Bose–Hubbard model on the two-sublattice square lattice at filling 1

Each site of the infinite two-sublattice square lattice (A and B sites alternate as on a chessboard) holds any number of bosons, n = b†b. An A site (1/2 of all) has 4 neighbours, and a B site has 4 neighbours.
H = −Σ_⟨ij⟩ K_ij + Σ u_i, with K_ij = b_i†b_j + h.c. and u = 15n(n − 1), to which B sites add 12n.
Bound e, the lowest energy per site at mean density ⟨n⟩ = 1.

Bounds and percentage ranges are rounded outwards (lower ends down, upper ends up). Gaps and other percentages come from the printed numbers.

Anderson's bound writes H as a sum of overlapping cluster Hamiltonians h, each at least its lowest level. A chemical potential handles the density: replacing u by v = u − 11n shifts e by −11. Each h conserves N = Σ n, so small N can be diagonalized (levels at or near the minimum are rounded down, to certified floors). For the tail of large N, h is bounded by a sum of one-site floors, since ±K_ij ≤ n_i + n_j.
A bond, from A to B, has h = −K₁₂ + ¼v₁ + ¼v₂. On |0, 2⟩, |1, 1⟩, |2, 0⟩ it is [8, −√2, 0; −√2, −5/2, −√2; 0, −√2, 2]. For N = 0…2 the lowest levels are 0, −3.053, −3.0748. For whole n the floor is 3.75n² − 7.5n ≥ 5n − 10 on A and 3.75n² − 4.5n ≥ 5n − 5.75 on B, so h ≥ 5N − 15.75, which is at least −0.75 from N = 3 on. So e ≥ 11 + 2 × (−3.0748) ≥ 4.850.

Trial states bound e from above. The best Gutzwiller product of one-site states that was found has n = 1. On-site energy 6 and hopping 0 give e ≤ 6.000. Products of clusters of 2 sites, holding 1/4 of the bonds, give 5.922. Those of 4 sites, holding 1/2 of the bonds, give 5.840. A pair gas starts from n = 1 everywhere, with energy 6. Exciting a bond to the normalized first-order correction to its two sites costs Δ = 630/29, with matrix element τ = 1.857. Let ψ be the square root of a distribution that excites disjoint bonds with weight y² each, y = 0.082. As ψ ≥ 0 and no off-diagonal element of H is positive, other hops can be dropped, and a bond that is excited with probability w adds at most w(Δ − 2τ/y). The monomer–dimer recursion gives w ≥ 0.006424. With 2 bonds per site that adds at most −0.302, so e ≤ 5.698.

In the table, a cluster's bonds first have equal weights within a class, each with its share of its ends. Then each u, n and bond gets its own weight. The chemical potential is optimized for every entry. Sectors up to the listed N are certified one by one, on symmetric states, which hold the lowest level by Perron–Frobenius. A star is all the bonds at one site. A double star is a bond and every bond that touches it. 'With all neighbours' adds every adjacent site, and all bonds among them. An asterisk means that the tail's floor is reached, so a higher N could do better. Gaps from the reweighted bounds to 5.698 are relative to T = 0.582, the size of the retained hopping energy in the pair gas.
clusters | sites | N ≤ | states in the largest sector | e ≥ (equal) | e ≥ (reweighted) | gap | seconds
bonds | 2 | 24 | 25 | 4.850 | 4.850 | 146% | 0.07
4-rings | 4 | 8 | 55 | 5.345 | 5.345 | 61% | 0.05
stars | 5, 5 | 11 | 121 | 5.467 | 5.580 | 20% | 0.4
two 4-rings on one bond | 6 | 11 | 2240 | 5.450 | 5.516 | 31% | 0.6
double stars | 8 | 17 | 23028 | 5.503 | 5.609 | 15% | 12
bonds with all neighbours | 8 | 17 | 177210 | 5.509 | 5.599* | 17% | 410

Once averaged over the lattice's symmetries, a state has the same ⟨n⟩, ⟨u⟩ and ⟨K⟩ throughout each class, and reweighting exploits that. The optimum of the equally weighted double stars has these uncertified averages:
part | averages | its best share of the class's u or K
α: 1 B site of degree 4 | ⟨n⟩ = 0.96, ⟨u⟩ = 11.81 | 0.81
β: 1 A site of degree 4 | ⟨n⟩ = 1.04, ⟨u⟩ = 1.60 | 0.85
γ: 3 B sites of degree 1 | ⟨n⟩ = 0.99, ⟨u⟩ = 12.04 | 0.19
δ: 3 A sites of degree 1 | ⟨n⟩ = 1.01, ⟨u⟩ = 0.54 | 0.15
1 bond α–β | ⟨K⟩ = 0.34 | 0.27
3 bonds β–γ | ⟨K⟩ = 0.55 | 0.38
3 bonds α–δ | ⟨K⟩ = 0.53 | 0.35
After reweighting, ⟨u⟩ = 11.94 on B sites, ⟨u⟩ = 1.06 on A sites and ⟨K⟩ = 0.45 on bonds. Leaving the weights of n, of u or of the bonds unoptimized gives 5.567, 5.560 or 5.579. With all weights free, also making equivalent sites agree on every P(n) up to n = 4 adds nothing visible. At the reweighted optimum (5.609) the 8-site cluster has N = 8. Thus 5.609 ≤ e ≤ 5.698, and the Gutzwiller bound is too high by 51% to 68% of T.

With the hopping scaled by s, using reweighted stars:
s | e ≥ | Gutzwiller e ≤ | its largest |⟨b⟩|
1/4 | 5.978 | 6.000 | 0
1/2 | 5.910 | 6.000 | 0
3/4 | 5.781 | 6.000 | 0
5/4 | 5.290 | 5.933 | 0.44
3/2 | 4.904 | 5.653 | 0.62
2 | 3.860 | 4.719 | 0.78
As e is concave in s, the true hopping energy at s = 1 is at least (4.904 − 5.698)/0.5 = −1.588 and at most (5.698 − 5.91)/0.5 = −0.424.